How much charge puts FH⁹⁺'s 3dδ level at −50/9?

An electron in ℝ³ has H = −½Δ − λ(9/r_A + 1/r_B) in atomic units, with A and B fixed 1.5 apart. 3dδ is the lowest level with axial angular momentum 2. We enclose the coupling λ at which its energy is −50/9.

Bounds are rounded outwards (lower ones down, upper ones up), and the denominator ⟨P·WP⟩ is rounded down. Gaps come from the printed bounds.

Put ξ = (r_A+r_B)/1.5, η = (r_B−r_A)/1.5 and ψ = (x+iy)²e^(−2.5ξ)P(ξ,η), with AB along z. Times 2r_Ar_B, the equation becomes LP = λWP, with W = 15ξ + 12η ≥ 3 and
LP = −(ξ²−1)(P_ξξ − 5P_ξ) − 6ξ(P_ξ − 2.5P) − (1−η²)(P_ηη − 6.25P) + 6ηP_η.
L is symmetric for the weight [(ξ²−1)(1−η²)]²e^(−5ξ), under which ξ and η are independent, with ⟨ξ⟩ = 73/43, ⟨ξ²⟩ = 653/215, ⟨η²⟩ = 1/7, ⟨η⁴⟩ = 1/21, ⟨η⁶⟩ = 5/231, ⟨η⁸⟩ = 5/429, ⟨η¹⁰⟩ = 1/143 and ⟨η¹²⟩ = 1/221.

λ is the lowest eigenvalue of this problem, and Temple's bound needs a floor ρ under the second. The values of 1/λ are the eigenvalues of the attraction relative to −½Δ + 50/9. For one charge Z they are (3/10)Z times 1/3 (once), 1/4, 1/5, …, from hydrogen's levels at m = 2. By Weyl's inequality, the sum's second is at most A's second plus B's first. So 1/λ₂ ≤ (27/10)(1/4) + (3/10)(1/3), and ρ = 40/31 will do. Adding the two top ones already gives λ ≥ 1.

L acts as
L(1) = 6.25 + 15ξ − 6.25η²,
L(η) = 12.25η + 15ξη − 6.25η³,
L(η²) = −2 + 20.25η² + 15ξη² − 6.25η⁴,
L(η³) = −6η + 30.25η³ + 15ξη³ − 6.25η⁵,
L(η⁴) = −12η² + 42.25η⁴ + 15ξη⁴ − 6.25η⁶,
so P = 4 + 9η + 11η² + 8η³ + 3η⁴ has LP = 3 + 60ξ + 62.25η + 135ξη + 161.75η² + 165ξη² + 185.75η³ + 120ξη³ + 58η⁴ + 45ξη⁴ − 50η⁵ − 18.75η⁶ and WP = 60ξ + 48η + 135ξη + 108η² + 165ξη² + 132η³ + 120ξη³ + 96η⁴ + 45ξη⁴ + 36η⁵.
Then ⟨P·LP⟩/⟨P·WP⟩ ≈ 1875.40/1786.61, the mean, is between 1.0496 and 1.0497, so λ ≤ 1.0497. The residual f = LP − 1.05WP is
3 − 3ξ + 11.85η − 6.75ξη + 48.35η² − 8.25ξη² + 47.15η³ − 6ξη³ − 42.8η⁴ − 2.25ξη⁴ − 87.8η⁵ − 18.75η⁶.
Averaged over η, f² is about 104.3 − 107.7ξ + 31.96ξ², and its exact coefficients give ⟨f²⟩ ≤ 18.6. The variance is at most ⟨f²/W⟩/⟨P·WP⟩, and W ≥ 3 puts that under 18.6/(3×1786.61) ≤ 0.00348. Temple's bound, mean − variance/(ρ − mean), is λ ≥ 1.0496 − 0.00348/(40/31 − 1.0497) ≥ 1.035.

Goerisch's device recovers what W ≥ 3 wastes: for any polynomial w, ⟨f²/W⟩ ≤ 2⟨fw⟩ − ⟨Ww²⟩ + ⟨(f−Ww)²⟩/3. From 6.20 at w = 0, the best w of degrees (0,1) in ξ and η gives 6.13 (λ ≥ 1.0353), (1,2) gives 4.78 (λ ≥ 1.0384), (1,4) gives 1.05 (λ ≥ 1.0471), (2,6) gives 0.626 (λ ≥ 1.0481) and (4,8) gives 0.615 (λ ≥ 1.0481).

At w = 0, dropping any term but the 4 from 4 + 9η + 11η² + 8η³ + 3η⁴ leaves only λ ≤ 1.15 without 9η, only λ ≤ 1.10 without 11η², [0.58, 1.07] without 8η³ and [1.001, 1.051] without 3η⁴.

Lehmann's method maximizes Temple's bound over all P of given degrees in ξ and η, still with ρ = 40/31. The small w has the same degrees as P, and the large w, which the gap refers to, one more in ξ and two more in η. Each row raises whichever degree turns out to help more.
degrees | λ ≥ (small w) | λ ≥ (large w) | λ ≤ | gap/λ | time
(0,0) | none | 0.454 | 1.211 | 72% | 2 ms
(0,1) | 0.686 | 1.001 | 1.090 | 8.5% | 3 ms
(0,2) | 0.991 | 1.038 | 1.057 | 1.8% | 4 ms
(0,3) | 1.0350 | 1.0463 | 1.0502 | 0.37% | 6 ms
(0,4) | 1.04423 | 1.04850 | 1.04945 | 0.091% | 8 ms
(1,4) | 1.04811 | 1.04885 | 1.04924 | 0.037% | 30 ms
(1,5) | 1.048959 | 1.049136 | 1.049187 | 0.0049% | 30 ms
(1,6) | 1.049042 | 1.049158 | 1.049185 | 0.0026% | 50 ms
(2,6) | 1.0491659 | 1.0491774 | 1.0491806 | 0.00030% | 0.1 s

By scaling, charges 9 and 1 at the distance 1.5λ have the energy (−50/9)/λ². By the virial theorem, distance times energy falls as they part, so FH⁹⁺ at 1.5 has 3dδ above (−50/9)/1.049177 ≥ −5.296.